Exact dimer ground states of a spin-1 chain with one dimer per cell

Each cell n ∈ ℤ has spins aₙ and bₙ of length 1 (ħ = 1), in that order. With Tₙ = aₙ + bₙ,

H = D + λV, D = Σₙ 0.5 Tₙ², V = Σₙ [aₙ·Tₙ₊₁ + 2 aₙ₊₁·Tₙ].

Singlets on these dimers have energy 0. Bracket the range −λ₋ ≤ λ ≤ λ₊ in which no state is lower.

Bounds are rounded outwards (lower ones down, upper ones up), but values after ≈ are rounded to the nearest. Percentages come from the printed bounds.

If C is a spin, or a sum of spins, outside a dimer of total spin T, and has length at most ℓ, then −r T²/2 ≤ C·T ≤ ℓ T²/2, with r = 1 for ℓ = ½ and ℓ + 1 otherwise, the triplet being the worst case. H ≥ 0 as long as each dimer's term in D pays for its terms in λV.

For λ > 0, the terms of V, grouped by dimer, obey (aₙ₋₁ + aₙ₊₁)·Tₙ + aₙ₊₁·Tₙ ≥ −(3 + 2) Tₙ²/2, so λ₊ ≥ 1/5. H is also the sum of the translates of

0.125 T₁² + 0.3 T₂² + 0.075 T₃² + λ[0.3 a₁·T₂ + 0.7 a₂·T₃ + 1.1 a₂·T₁ + 0.9 a₃·T₂],

which on a₁…b₃ first turns negative at |λ| = 0.3323 for total spin 0, 0.2559 for 1, 0.2647 for 2 and 0.3119 for 3 (and no sooner for any other), so λ₊ ≥ 0.255.

Any state with ⟨λV⟩ < 0 wins once |λ| > ⟨D⟩/|⟨V⟩|. Trial states that gained little or nothing are left out. As a product state that repeats every two cells, couple b₁ + a₃ (spin 2) with a₂ to total spin 1, pointing up, so that, for example, ⟨b₁·a₂⟩ = −3/2, ⟨bᶻ₁⟩ = 3/4 and ⟨aᶻ₂⟩ = −1/2; point b₂ down. Per cell this has ⟨D⟩ = 81/32 and ⟨V⟩ = −45/8, so λ₊ ≤ 9/20 ≈ 0.4500. The best state of a finite run, with singlets elsewhere, gives λ₊ ≤ 0.4208 on a₁…b₂ (total spin 1), 0.3345 on a₁…b₃ (1) and 0.3090 on a₁…b₄ (1). Matrix-product states of bond dimension χ give λ₊ ≤ 0.6507/2.2072 ≤ 0.2949 (χ = 8), 0.4094/1.4242 ≤ 0.2875 (χ = 16) and 0.3901/1.3601 ≤ 0.2869 (χ = 32). The shares printed above for a₁…b₃ are rounded, so its optimized bound below is higher. Sharing each term among its copies in a cluster, equally or optimally, gives these lower bounds on λ₊:

best cluster tried of each length | equal shares | optimized | short of 0.2869 by | time
a₁…b₂ | 0.210 | 0.214 | 25% | 0.02 s
a₁…a₃ | 0.196 | 0.227 | 21% | 0.03 s
a₁…b₃ | 0.2229 | 0.256 | 11% | 0.1 s
b₁…b₄ | 0.2229 | 0.256 | 11% | 0.4 s
a₁…b₄ | 0.231 | 0.267 | 6.9% | 4 s

So 0.267 ≤ λ₊ ≤ 0.2869. The lower bound comes from the row a₁…b₄, and the upper from the state with χ = 32, by separate certificates that are not printed.

For λ < 0, the terms of −V, grouped by dimer, obey −(aₙ₋₁ + aₙ₊₁)·Tₙ − aₙ₊₁·Tₙ ≥ −(2 + 1) Tₙ²/2, so λ₋ ≥ 1/3. H is also the sum of the translates of

(1/6) T₁² + 0.25 T₂² + (1/12) T₃² + λ[0.5 a₁·T₂ + 0.5 a₂·T₃ + a₂·T₁ + a₃·T₂],

which on a₁…b₃ first turns negative at |λ| = 0.3781 for total spin 1, 0.3793 for 2, 0.4058 for 3 and 0.4382 for 4 (and no sooner for any other), so λ₋ ≥ 0.378.

As a product state that repeats every cell, point a₁, b₁ up. Per cell this has ⟨D⟩ = 3 and ⟨V⟩ = 6, so λ₋ ≤ 1/2. Finite runs give λ₋ ≤ 0.4996 on a₁…b₃ (total spin 1) and 0.4551 on a₁…b₄ (1). Matrix-product states give λ₋ ≤ 1.7435/3.9355 ≤ 0.4431 (χ = 4), 0.9545/2.3659 ≤ 0.4035 (χ = 8) and 0.7100/1.7933 ≤ 0.396 (χ = 16). The shares printed above for a₁…b₃ are rounded, so its optimized bound below is higher. Clusters give these lower bounds on λ₋:

best cluster tried of each length | equal shares | optimized | short of 0.396 by | time
a₁…b₂ | 0.3269 | 0.346 | 13% | 0.03 s
a₁…a₃ | 0.319 | 0.3509 | 11% | 0.05 s
a₁…b₃ | 0.333 | 0.379 | 4.3% | 0.1 s
a₁…a₄ | 0.335 | 0.379 | 4.3% | 0.5 s
a₁…b₄ | 0.341 | 0.383 | 3.3% | 4 s

So 0.383 ≤ λ₋ ≤ 0.396. The lower bound comes from the row a₁…b₄, and the upper from the state with χ = 16, by separate certificates that are not printed.